Supersymmetric fermions on a graph of seven sites and twelve bonds

Spinless fermions may not occupy both ends of a bond, and the bonds are 1–2, 1–3, 2–3, 2–4, 2–5, 2–6, 3–4, 3–5, 3–6, 3–7, 5–6, 6–7. Pᵢ projects on the states with all neighbours of i empty, and H = Σᵢ λᵢ²Pᵢ + Σ λᵢλⱼ(Pᵢc†ᵢcⱼPⱼ + h.c.), the second sum over bonds. Find the lowest eigenvalue E₀, and the particle numbers N at which it occurs, for
  (a) λ = (1, 1, 1, 1, 1, 1, 1)
  (b) λ = (2, 1, 2, 2, 1, 1, 2)
  (c) λ = (3, 2, 1, 3, 3, 2, 2)
  (d) λ = (1, 1, 3, 1, 3, 1, 1)

(a) Q = Σ λᵢcᵢPᵢ has Q² = 0 and QQ† + Q†Q = H. So H ≥ 0, and Q pairs every state of positive energy with one of the other parity. Counting configurations by N gives Witten's index 1 − 7 + 9 − 5 + 1 = −1, so E₀ = 0. With kets listing the occupied sites, created in ascending order, Q|i⟩ = λᵢ|∅⟩ and
  Q|14⟩ = −|1⟩ + |4⟩; Q|15⟩ = −|1⟩ + |5⟩; Q|16⟩ = −|1⟩ + |6⟩; Q|17⟩ = −|1⟩ + |7⟩; Q|27⟩ = −|2⟩ + |7⟩; Q|45⟩ = −|4⟩ + |5⟩; Q|46⟩ = −|4⟩ + |6⟩; Q|47⟩ = −|4⟩ + |7⟩; Q|57⟩ = −|5⟩ + |7⟩
  Q|145⟩ = |14⟩ − |15⟩ + |45⟩; Q|146⟩ = |14⟩ − |16⟩ + |46⟩; Q|147⟩ = |14⟩ − |17⟩ + |47⟩; Q|157⟩ = |15⟩ − |17⟩ + |57⟩; Q|457⟩ = |45⟩ − |47⟩ + |57⟩
  Q|1457⟩ = −|145⟩ + |147⟩ − |157⟩ + |457⟩
On N = 1 to 4, Q has the ranks 1, 5, 4, 1, whatever the λ, as rescaling each ket by the product of its λᵢ shows. A sector has as many zero-energy states as configurations, minus the ranks of Q into it and out of it. At N = 1 the number of zero-energy states is 7 − 1 − 5 = 1, namely |1⟩ + |2⟩ − 6|3⟩ + |4⟩ + |5⟩ + |6⟩ + |7⟩. On that state Q gives the coefficients 1 + 1 − 6 + 1 + 1 + 1 + 1 on |∅⟩, and Q† gives −1 + 1 on |14⟩, −1 + 1 on |15⟩, −1 + 1 on |16⟩, −1 + 1 on |17⟩, −1 + 1 on |27⟩, −1 + 1 on |45⟩, −1 + 1 on |46⟩, −1 + 1 on |47⟩, −1 + 1 on |57⟩. All these sums vanish. So E₀ = 0, and it occurs only at N = 1.

(b) Now
  Q|14⟩ = −2|1⟩ + 2|4⟩; Q|15⟩ = −|1⟩ + 2|5⟩; Q|16⟩ = −|1⟩ + 2|6⟩; Q|17⟩ = −2|1⟩ + 2|7⟩; Q|27⟩ = −2|2⟩ + |7⟩; Q|45⟩ = −|4⟩ + 2|5⟩; Q|46⟩ = −|4⟩ + 2|6⟩; Q|47⟩ = −2|4⟩ + 2|7⟩; Q|57⟩ = −2|5⟩ + |7⟩
  Q|145⟩ = |14⟩ − 2|15⟩ + 2|45⟩; Q|146⟩ = |14⟩ − 2|16⟩ + 2|46⟩; Q|147⟩ = 2|14⟩ − 2|17⟩ + 2|47⟩; Q|157⟩ = 2|15⟩ − |17⟩ + 2|57⟩; Q|457⟩ = 2|45⟩ − |47⟩ + 2|57⟩
  Q|1457⟩ = −2|145⟩ + |147⟩ − 2|157⟩ + 2|457⟩
On N = 1 to 4, Q has the ranks 1, 5, 4, 1. At N = 1 the number of zero-energy states is 7 − 1 − 5 = 1, namely 4|1⟩ + 2|2⟩ − 15|3⟩ + 4|4⟩ + 2|5⟩ + 2|6⟩ + 4|7⟩. On that state Q gives the coefficients 8 + 2 − 30 + 8 + 2 + 2 + 8 on |∅⟩, and Q† gives −8 + 8 on |14⟩, −4 + 4 on |15⟩, −4 + 4 on |16⟩, −8 + 8 on |17⟩, −4 + 4 on |27⟩, −4 + 4 on |45⟩, −4 + 4 on |46⟩, −8 + 8 on |47⟩, −4 + 4 on |57⟩. All these sums vanish. So E₀ = 0, and it occurs only at N = 1.

(c) Now
  Q|14⟩ = −3|1⟩ + 3|4⟩; Q|15⟩ = −3|1⟩ + 3|5⟩; Q|16⟩ = −2|1⟩ + 3|6⟩; Q|17⟩ = −2|1⟩ + 3|7⟩; Q|27⟩ = −2|2⟩ + 2|7⟩; Q|45⟩ = −3|4⟩ + 3|5⟩; Q|46⟩ = −2|4⟩ + 3|6⟩; Q|47⟩ = −2|4⟩ + 3|7⟩; Q|57⟩ = −2|5⟩ + 3|7⟩
  Q|145⟩ = 3|14⟩ − 3|15⟩ + 3|45⟩; Q|146⟩ = 2|14⟩ − 3|16⟩ + 3|46⟩; Q|147⟩ = 2|14⟩ − 3|17⟩ + 3|47⟩; Q|157⟩ = 2|15⟩ − 3|17⟩ + 3|57⟩; Q|457⟩ = 2|45⟩ − 3|47⟩ + 3|57⟩
  Q|1457⟩ = −2|145⟩ + 3|147⟩ − 3|157⟩ + 3|457⟩
On N = 1 to 4, Q has the ranks 1, 5, 4, 1. At N = 1 the number of zero-energy states is 7 − 1 − 5 = 1, namely 3|1⟩ + 2|2⟩ − 39|3⟩ + 3|4⟩ + 3|5⟩ + 2|6⟩ + 2|7⟩. On that state Q gives the coefficients 9 + 4 − 39 + 9 + 9 + 4 + 4 on |∅⟩, and Q† gives −9 + 9 on |14⟩, −9 + 9 on |15⟩, −6 + 6 on |16⟩, −6 + 6 on |17⟩, −4 + 4 on |27⟩, −9 + 9 on |45⟩, −6 + 6 on |46⟩, −6 + 6 on |47⟩, −6 + 6 on |57⟩. All these sums vanish. So E₀ = 0, and it occurs only at N = 1.

(d) Now
  Q|14⟩ = −|1⟩ + |4⟩; Q|15⟩ = −3|1⟩ + |5⟩; Q|16⟩ = −|1⟩ + |6⟩; Q|17⟩ = −|1⟩ + |7⟩; Q|27⟩ = −|2⟩ + |7⟩; Q|45⟩ = −3|4⟩ + |5⟩; Q|46⟩ = −|4⟩ + |6⟩; Q|47⟩ = −|4⟩ + |7⟩; Q|57⟩ = −|5⟩ + 3|7⟩
  Q|145⟩ = 3|14⟩ − |15⟩ + |45⟩; Q|146⟩ = |14⟩ − |16⟩ + |46⟩; Q|147⟩ = |14⟩ − |17⟩ + |47⟩; Q|157⟩ = |15⟩ − 3|17⟩ + |57⟩; Q|457⟩ = |45⟩ − 3|47⟩ + |57⟩
  Q|1457⟩ = −|145⟩ + 3|147⟩ − |157⟩ + |457⟩
On N = 1 to 4, Q has the ranks 1, 5, 4, 1. At N = 1 the number of zero-energy states is 7 − 1 − 5 = 1, namely 3|1⟩ + 3|2⟩ − 14|3⟩ + 3|4⟩ + 9|5⟩ + 3|6⟩ + 3|7⟩. On that state Q gives the coefficients 3 + 3 − 42 + 3 + 27 + 3 + 3 on |∅⟩, and Q† gives −3 + 3 on |14⟩, −9 + 9 on |15⟩, −3 + 3 on |16⟩, −3 + 3 on |17⟩, −3 + 3 on |27⟩, −9 + 9 on |45⟩, −3 + 3 on |46⟩, −3 + 3 on |47⟩, −9 + 9 on |57⟩. All these sums vanish. So E₀ = 0, and it occurs only at N = 1.